Free energy of the spin-½ XXZ model on the stacked honeycomb lattice with two types of bond at T = 6

The infinite stacked honeycomb lattice has sites A and B in each cell (x,y,z). With a bare letter meaning cell 0, the bonds of type 1 are the translates of A–B, A–B(−1,0,0) and A–B(0,−1,0); those of type 2 are the translates of A–A(0,0,1) and B–B(0,0,1). Each site has Pauli matrices X, Y, Z, and H is the sum of XᵢXⱼ + YᵢYⱼ − 2 ZᵢZⱼ over bonds of type 1 and (1/4) XᵢXⱼ + (1/4) YᵢYⱼ − (1/2) ZᵢZⱼ over bonds of type 2. Bound f = −T ln tr e^(−H/T) per site.

Bounds are rounded outwards (lower ones down, upper ones up). Gaps and their scale Δ come from the printed numbers, and Δ is rounded up.

Cover the lattice with copies of a tile of N sites. The product of their Gibbs states gives Nf ≤ −T ln tr e^(−H_tile/T) + ⟨cut bonds⟩ (Gibbs–Bogoliubov).

The tile 1 = A, 2 = B has these levels, with Sᶻ = ΣZᵢ/2.
Sᶻ = 0: on ↑↓, ↓↑, [2, 2; 2, 2] gives 0, 4
Sᶻ = ±1: −2
The trace is 2e^(1/3) + 1 + e^(−2/3) ≈ 4.3046, and the cut bonds average zero, so f ≤ −4.3790.

The tile 1 = A, 2 = B, 3 = A(0,1,0), 4 = B(0,1,0), repeated by (1,0,0), (0,2,0) and (0,0,1), has these levels.
Sᶻ = 0: on ↑↑↓↓, ↑↓↑↓, ↑↓↓↑, ↓↑↑↓, ↓↑↓↑, ↓↓↑↑, [−2, 2, 0, 0, 0, 0; 2, 6, 2, 2, 0, 0; 0, 2, 2, 0, 2, 0; 0, 2, 0, 2, 2, 0; 0, 0, 2, 2, 6, 2; 0, 0, 0, 0, 2, −2] gives 3 − √33, 2 − 2√5, 0, 2, 2 + 2√5, 3 + √33
Sᶻ = ±1: on ↑↑↑↓, ↑↑↓↑, ↑↓↑↑, ↓↑↑↑, [−2, 2, 0, 0; 2, 2, 2, 0; 0, 2, 2, 2; 0, 0, 2, −2] gives −1 − √5, 1 − √13, −1 + √5, 1 + √13
Sᶻ = ±2: −6
The trace is 2e^(1) + 2e^(0.54) + e^(0.46) + 2e^(0.43) + e^(0.41) + … ≈ 19.889, so f ≤ −4.4852.

The tile 1 = B(−1,0,0), 2 = A, 3 = B, 4 = A(−1,1,0), 5 = B(−1,1,0), 6 = A(0,1,0), repeated by (3,0,0), (1,1,0) and (0,0,1), has these levels.
Sᶻ = 0: the characteristic polynomial has the factor E³ − 16E² − 16E + 384, and the levels are 4 − 4√6, −1 − √17 (×2), 1 − √33 (×2), −4.710, 0 (×2), 2 (×2), −1 + √17 (×2), 5.287, 6 (×2), 1 + √33 (×2), 8, 4 + 4√6, 15.423
Sᶻ = ±1: the characteristic polynomial has the factor E³ − 4E² − 28E + 48, and the levels are 2 − 2√17, −2√7 (×2), −4.527 (×2), −4, 0, 1.511 (×2), 4, 2√7 (×2), 7.016 (×2), 2 + 2√17
Sᶻ = ±2: on ↑↑↑↑↑↓, ↑↑↑↑↓↑, ↑↑↑↓↑↑, ↑↑↓↑↑↑, ↑↓↑↑↑↑, ↓↑↑↑↑↑, [−4, 2, 0, 2, 0, 0; 2, −4, 2, 0, 0, 0; 0, 2, −4, 0, 0, 2; 2, 0, 0, −4, 2, 0; 0, 0, 0, 2, −4, 2; 0, 0, 2, 0, 2, −4] gives −8, −6 (×2), −2 (×2), 0
Sᶻ = ±3: −12
With them unrounded, the trace is 2e^(2) + 2e^(4/3) + 2e^(1.04) + 4e^(1) + e^(0.97) + … ≈ 98.74, so f ≤ −4.5924.

These are the bounds from the tiles found to keep the most squared coupling, with times that leave out that search.
N | bonds kept | f ≤ | time
2 | 1 of 5 | −4.3790 | <0.01 s
4 | 3 of 10 | −4.4852 | <0.01 s
6 | 6 of 15 | −4.5924 | <0.01 s
10 | 11 of 25 | −4.6337 | 0.06 s

Now order the sites by z, then y, then x, then letter. Give each a shield, a few earlier sites, and let h be its bonds to earlier sites. By strong subadditivity, f is at least the mean over sites of ⟨h⟩ − T[S(site and shield) − S(shield)]. Each term alone is at least −T ln λmax(R), where R is e^(−h/T) traced over the site.
A has the earlier neighbours B(−1,0,0), B(0,−1,0), A(0,0,−1), and R has eigenvalues 2.010 (×2), 2.188 (×2), 2.435 (×2), 2.664 (×2). Its shield then grows by B(0,0,−1), B(1,−1,0).
B has the earlier neighbours A, B(0,0,−1), and R has eigenvalues 2.083, 2.132, 2.218 (×2). Its shield then grows by B(1,−1,0), A(0,1,−1), A(1,0,−1).
So −3 ln(2.664 × 2.218) gives f ≥ −5.33. The Markov entropy decomposition instead minimizes that mean over density matrices that agree wherever their images under H's symmetries overlap, with shields grown to k sites. Its gap to the best tiling's f ≤ −4.6337 is given relative to Δ = 0.741, the most that the best lower bound lets f lie below −T ln 2.
k | unknown averages | f ≥ | gap/Δ | time
2 | 16 | −5.1868 | 75% | 0.2 s
3 | 31 | −5.0361 | 54% | 0.1 s
4 | 91 | −4.9571 | 44% | 0.3 s
5 | 451 | −4.8995 | 36% | 2 s

These are some uncertified averages in the density matrices that attain those bounds, with a dash where none of them holds the sites.
average | k = 2 | k = 3 | k = 5
⟨XX⟩ on A, B | −0.055 | −0.080 | −0.092
⟨ZZ⟩ on A, B | 0.495 | 0.427 | 0.366
⟨XX⟩ on A, A(0,0,1) | −0.026 | −0.030 | −0.032
⟨ZZ⟩ on A, A(0,0,1) | 0.486 | 0.426 | 0.225
⟨ZZ⟩ on B(−1,0,0), B(0,−1,0) | 0.934 | 0.444 | 0.253
⟨ZZ⟩ on B(−1,0,0), A(0,0,−1) | 0.936 | 0.700 | 0.267
⟨ZZ⟩ on A, B(1,−1,0) | – | 0.775 | 0.298
⟨ZZ⟩ on B(0,0,−1), B(1,−1,0) | – | 0.913 | 0.445

With translations as the only lattice symmetry, k = 4 gives −4.9997. For comparison, the high-temperature series −T ln 2 − (75/16)T⁻¹ + (97/32)T⁻² + (5481/512)T⁻³ is no bound. It is set beside the bounds on f here.
T | k = 4 ≥ | tiles ≤ | series
24 | −16.829 | −16.768 | −16.825
12 | −8.705 | −8.574 | −8.681
6 | −4.958 | −4.633 | −4.806
3 | −3.677 | −2.896 | −2.909
3/2 | −3.506 | −2.342 | 0.354